Lowest energy at 8 flux quanta per cell in a rectangular lattice with plane group pg

A spinless charge in the infinite plane has H = (−i∇ − A)² + V, with

V = −0.2 C₁ − 0.1 C₂ + 0.1 C₃
C₁ = cos x
C₂ = sin x sin y
C₃ = sin 2y

The coordinates are the phases bᵢ·r of the cell's reciprocal basis, so ∇² = ∂x² + 1.5∂y², with energies in units of ħ²b₁²/2m. Reciprocal vectors G = (h, j) have integer entries, and |G|² = h² + 1.5j². Lengths are in units of 1/b₁. The field B = curl A is uniform, and B times the cell's area is 2π × 8. Bound the bottom E₀ of the spectrum.

Bounds are rounded outwards (lower ones down, upper ones up) unless marked ≈, and the factors exp(−X/2) and √(1 − exp(−X)) below are rounded up. Percentages come from the printed numbers.

The cell's area is 4π²/√1.5, so B ≈ 1.5593936, and without V the Landau levels are (2n + 1)B. Term by term V ≥ −(0.2×1 + 0.1×1 + 0.1×1) = −0.4, and subdividing the cell proves V ≥ v = −0.313. Hence E₀ ≥ B + v ≥ 1.246. By the diamagnetic inequality, E₀ is also at least its value with no field, which plane waves put above −0.022. To mix the two, let K = (−i∇ − A)² ≥ B and write H = 0.9K + (0.1K + V). The bracket is at least the bottom of −0.1∇² + V, which plane waves put above −0.121. So E₀ ≥ 0.9B − 0.121 ≥ 1.282, better than either.

Let P project on the lowest Landau level. It turns a wave exp(iG·r) into exp(−X/2) times a unitary, with X = |G|²/2B. These are the waves of V and V²:

wave | G² | sum of coefficients' sizes ≤ | X | exp(−X/2) ≤
C₁ | 1 | 1 | 0.3206 | 0.852
C₂ | 2.5 | 1 | 0.802 | 0.670
C₃ | 6 | 1 | 1.924 | 0.383
C₄ = sin x cos y | 2.5 | 1 | 0.802 | 0.670
C₅ = cos 2x | 4 | 1 | 1.283 | 0.527
C₆ = sin 2x sin y | 5.5 | 1 | 1.76 | 0.415
C₇ = cos 2y | 6 | 1 | 1.92 | 0.383
C₈ = cos x sin 2y | 7 | 1 | 2.244 | 0.326
C₉ = cos 2x cos 2y | 10 | 1 | 3.206 | 0.202
C₁₀ = sin x cos 3y | 14.5 | 1 | 4.65 | 0.098
C₁₁ = cos 4y | 24 | 1 | 7.70 | 0.022

So ‖PVP‖ ≤ 0.2×0.852 + 0.1×0.67 + 0.1×0.383 = 0.2757. Each wave leaks out of the level with amplitude √(1 − exp(−X)), so the squared coupling to higher levels is at most (0.2×0.524 + 0.1×0.743 + 0.1×0.925)² ≤ 0.0738. It's also at most ‖PV²P‖, and
V² = 0.0275 − 0.01 C₄ + 0.0175 C₅ + 0.02 C₆ − 0.0025 C₇ − 0.04 C₈ + 0.0025 C₉ + 0.01 C₁₀ − 0.005 C₁₁
makes that at most 0.0275 + 0.01×0.67 + 0.0175×0.527 + 0.02×0.415 + 0.0025×0.383 + 0.04×0.326 + 0.0025×0.202 + 0.01×0.098 + 0.005×0.022 ≤ 0.0674. The two blocks of H are at least B − 0.2757 ≥ 1.2836 and 3B + v ≥ 4.3651. The 2×2 matrix with that diagonal and squared coupling 0.0674 gives E₀ ≥ 1.261, which is no improvement. From above, the level's Gaussian state damps each wave by exp(−X). Centred at (0, 2/3)π, where C₁ ≈ 1.00, C₂ ≈ 0 and C₃ ≈ −0.87, it gives E₀ ≤ 1.402.

The unitaries for (1, 0) and (0, 1) commute up to exp(±2πi × 1/8), so they reduce to 8×8 clock and shift matrices, times phases exp(iθ₁) and exp(iθ₂). Now let P keep N levels. At each θ, Ritz's method gives an upper bound. Any E < (2N + 1)B + v is a lower one if no eigenvalue falls below it on subtracting [PV²P − (PVP)²]/[(2N + 1)B + v − E] (Schur). The best state's energy is stationary in θ, so a grid of half-spacing δ misses it by at most ½Σ|V(G)|(|h| + |j|)²δ² ≈ 0.500δ², an allowance that the lower bounds include.

N | (2N + 1)B + v | E₀ ≥ | E₀ ≤ | width/(B − E₀) | allowance for θ | time
1 | 4.37 | 1.3760 | 1.3785 | 1.4% | 2.6×10⁻⁵ | 0.3 s
2 | 7.48 | 1.37683 | 1.37759 | 0.42% | 2.6×10⁻⁵ | 0.4 s
4 | 13.72 | 1.376962 | 1.377046 | 0.046% | 2.6×10⁻⁵ | 0.7 s
8 | 26.20 | 1.376968 | 1.376995 | 0.015% | 2.6×10⁻⁵ | 2.1 s

So 1.376968 ≤ E₀ ≤ 1.376995, and the lattice lowers the energy by between 0.182398 and 0.182426. The lowest level's upper bound alone finds 99% of the proved 0.182398. At other fields:

flux quanta | B | E₀ | B − E₀
0 | 0 | [−0.022, −0.021] | [0.021, 0.022]
4 | 0.7797 | [0.627, 0.628] | [0.151, 0.153]
8 | 1.5593936 | [1.376968, 1.376995] | [0.182398, 0.182426]
16 | 3.1188 | [2.898, 2.900] | [0.218, 0.221]